A Landau-level droplet of 16 bosons at L = 34 with contact repulsion: bounds from smaller clusters

16 bosons in the plane are restricted to one Landau level, with orbitals of angular momentum 0, 1, 2, … and total angular momentum L = 34, which leaves 11,098 states. A pair of relative angular momentum m (even) has the energy V_m = 1 at m = 0 and 0 beyond. Bound the least interaction energy E.

Bounds are rounded outwards (lower ones down, upper ones up), the certificate's constant down, and the first term of each S(x) up. Gaps come from the printed numbers.

The energy is Σ V_m n_m, where n_m ≥ 0 is the mean number of pairs with that m, so conditions on the n_m bound it from below. The m of the 120 pairs sum to 16/2 times the part of L that isn't in the centre of mass, so Σ m n_m ≤ 16·34/2 = 272, a mean m ≤ 34/15. That allows n₂ = 120, so it gives only E ≥ 0.

The guiding-centre structure factor at wave number √x is a mean square. Averaged over directions, that says S(x) = 8 exp(x/2) + Σ n_m L_m(x) ≥ 0, with Laguerre's L_m. With the first term rounded up, that optimum has S(1.5) ≈ 16.94 + 120·(−0.875) ≈ −88.1. Imposing it at 19 points up to x = 5 gives 30.75, at n₀ ≈ 30.75, n₂ ≈ 65.87 and n₆ ≈ 23.38 (rounded afterwards). The rounded certificate is V_m ≥ 0.6038 − 0.1287 m + 0.396 L_m(1.5) for m = 0, 2, …, 34, so E ≥ 120·0.6038 − 0.1287·272 − 0.396·16.94 ≥ 30.74. The unrounded certificate, which isn't printed, proves the stronger 30.75.

Clusters give another bound. Let e_k(M) be the least energy of k particles with angular momentum M. Any k of the 16 have the same energy per pair as the whole, and a mean internal M ≤ 34(k − 1)/15, so the lower convex hull of e_k over all M ≤ 34 bounds that energy. Only M near the mean are listed, but the hull also takes in the others, bounded by diagonalization or by the hull for k − 1.
k = 3, mean M ≤ 68/15: for M = 0 to 9, e₃ ≥ 3, 3, 1.5, 0.75, 0.75, 0.75, 0, 0, 0, 0. The one internal state at M = 3 has (3 V₀ + 9 V₂)/4. The hull rests on M = 3 and 6, so E ≥ (120/3)·[(22/45)·0.75 + (23/45)·0] ≥ 14.66.
k = 4, mean M ≤ 34/5: for M = 2 to 11, e₄ ≥ 4, 3, 2, 1.9999, 1.3818, 1.3749, 0.6635, 0.6635, 0.6635, 0.6635. The hull rests on M = 4 and 8, so E ≥ (120/6)·[(3/10)·2 + (7/10)·0.6635] ≥ 21.28.
k = 5, mean M ≤ 136/15: for M = 5 to 14, e₅ ≥ 3.75, 3.7499, 3.547, 2.3764, 2.2579, 1.8005, 1.8005, 1.2296, 1.2296, 1.2296. The hull rests on M = 8 and 10, so E ≥ (120/10)·[(7/15)·2.3764 + (8/15)·1.8005] ≥ 24.83.
k = 6, mean M ≤ 34/3: for M = 7 to 16, e₆ ≥ 5.9999, 5.2123, 4.5863, 3.87, 3.8344, 3.1281, 3.1281, 2.6938, 2.1429, 2.1429. The hull rests on M = 10 and 12, so E ≥ (120/15)·[(1/3)·3.87 + (2/3)·3.1281] ≥ 27.00.
k = 7, mean M ≤ 68/5: for M = 9 to 18, e₇ ≥ 8.1539, 6.9697, 6.4215, 5.7553, 5.7553, 4.9103, 4.4471, 4.4471, 3.9812, 3.4194. The hull rests on M = 12 and 15, so E ≥ (120/21)·[(7/15)·5.7553 + (8/15)·4.4471] ≥ 28.90.

From above, the best single configuration, in the orbitals 0⁶ 3⁹ 7¹ (exponents are occupations), has n₀, n₂, …, n₁₄ ≈ 41.95, 49.64, 12.00, 13.88, 0.42, 2.11, 0, 0 and, from all its unrounded n_m, E ≤ 41.96. Diagonalization gives 34.60, 57.20, 9.05, 16.10, 2.89, 0.12, 0.04, 0.0003 and E ≤ 34.61.
bound | largest matrix | E ≥ | gap/34.61 | time
pairs | 1 | 0.00 | 100% | –
pairs and S(x) | 1 | 30.75 | 11% | 20 ms
k = 3 | 12 | 14.66 | 58% | 10 ms
k = 4 | 27 | 21.28 | 39% | 20 ms
k = 5 | 101 | 24.83 | 28% | 20 ms
k = 6 | 163 | 27.00 | 22% | 30 ms
k = 7 | 733 | 28.90 | 16% | 0.3 s

For L = 31 to 36, the best of these methods, rerun at each L, put E in [33.84, 37.58], [32.81, 36.40], [31.78, 35.37], [30.75, 34.61], [29.72, 33.59], [28.89, 32.47].